Lowest subband of a rectangular wire with 450 meV barriers

In this cross-section the outer rectangles reach to infinity. The inner column is 8 nm wide, and the inner row is 8 nm high.

 1   2   3
 4  [5]  6
 7   8   9

Brackets mark the well material, with V = 0 and effective mass m = 0.025. Elsewhere V = 450 meV and m = 0.067. Bound the lowest level E of −∇·c∇ + V in the plane, where c = (38.1/m) meV·nm². Where is the coarse lower bound's slack?

Bounds are rounded outwards (lower ones down, upper ones up). Gaps come from the printed bounds.

In meV and nm, c = 1524 in the well and 568.7 outside. Motion along any one column or row costs at least that line's one-dimensional lowest level ε.

line | well widths | ε ≥
column 1, 4, 7 | no well | 450
column 2, 5, 8 | 8 nm | 80.3
column 3, 6, 9 | no well | 450
row 1, 2, 3 | no well | 450
row 4, 5, 6 | 8 nm | 80.3
row 7, 8, 9 | no well | 450

With ε as the potential along the other axis, and the smaller c throughout, the adiabatic bound is E ≥ 130.8 by columns and 130.8 by rows. Hard walls around an 8×8 nm rectangle give E ≤ 1524×π²/32 ≤ 470.1, too high to show binding.

Hersch's method gives each shared border its own number p, and adds p∫ψ² over that border to the energy on one side and −p∫ψ² on the other, which changes nothing in total. Each rectangle then separates into intervals with these Robin coefficients at their ends (c∂ψ/∂n + pψ = 0), and E is at least the lowest rectangle's level. The table gives each interval's two coefficients and its ground state, with rounded constants and coordinates measured within the rectangle, and adds up the exact levels, each rounded down.

rectangle | x ends: ground state | y ends: ground state | level ≥
1 | (open, −289): exp(0.508x) | (−289, open): exp(−0.508y) | 450 − 146.9 − 146.9 = 156.2
2 | (289, 289): sin(0.270x + 0.49) | (−437, open): exp(−0.768y) | 450 + 41.5 − 335.9 = 155.6
3 | (−289, open): exp(−0.508x) | (−289, open): exp(−0.508y) | 450 − 146.9 − 146.9 = 156.2
4 | (open, −437): exp(0.768x) | (289, 289): sin(0.270y + 0.49) | 450 − 335.9 + 41.5 = 155.6
5 | (437, 437): cos(0.226x − 0.90) | (437, 437): cos(0.226y − 0.90) | 77.7 + 77.7 = 155.4
6 | (−437, open): exp(−0.768x) | (289, 289): sin(0.270y + 0.49) | 450 − 335.9 + 41.5 = 155.6
7 | (open, −289): exp(0.508x) | (open, −289): exp(0.508y) | 450 − 146.9 − 146.9 = 156.2
8 | (289, 289): sin(0.270x + 0.49) | (open, −437): exp(0.768y) | 450 + 41.5 − 335.9 = 155.6
9 | (−289, open): exp(−0.508x) | (open, −289): exp(0.508y) | 450 − 146.9 − 146.9 = 156.2

Hence E ≥ 155.4, set by rectangle 5. Subdividing tightens this. Each row below uses the optimal p on its grid for the lower bound, and Rayleigh–Ritz with piecewise biquadratic functions for the upper one. Those end in exponential tails.

parts per inner side | per open side | numbers p | lower | upper | gap/upper | time
1 | 1 | 12 | 155.56 | 156.41 | 0.54% | 9 ms
2 | 2 | 60 | 155.60 | 156.35 | 0.48% | 10 ms
4 | 4 | 264 | 155.78 | 156.07 | 0.19% | 30 ms
8 | 8 | 1104 | 155.875 | 155.963 | 0.056% | 0.1 s
16 | 17 | 4900 | 155.918 | 155.948 | 0.019% | 0.6 s

Against 155.948, the adiabatic 130.8 is 16% too low, Hersch's 155.4 is 0.35% too low, and the hard-wall value is 3.01 times as high.

With undivided rectangles, the best p makes all 9 levels equal, and their Lagrange multipliers act as probabilities. On the best trial state the 9 inequalities have a total slack of 155.948 − 155.56 ≈ 0.39. The shares, uncertified, are:

rectangle | multiplier | trial probability | slack
5 | 85.6% | 85.6% | 20.0%
2, 4, 6, 8 (each) | 3.5% | 3.5% | 10.1%
1, 3, 7, 9 (each) | 0.1% | 0.1% | 9.9%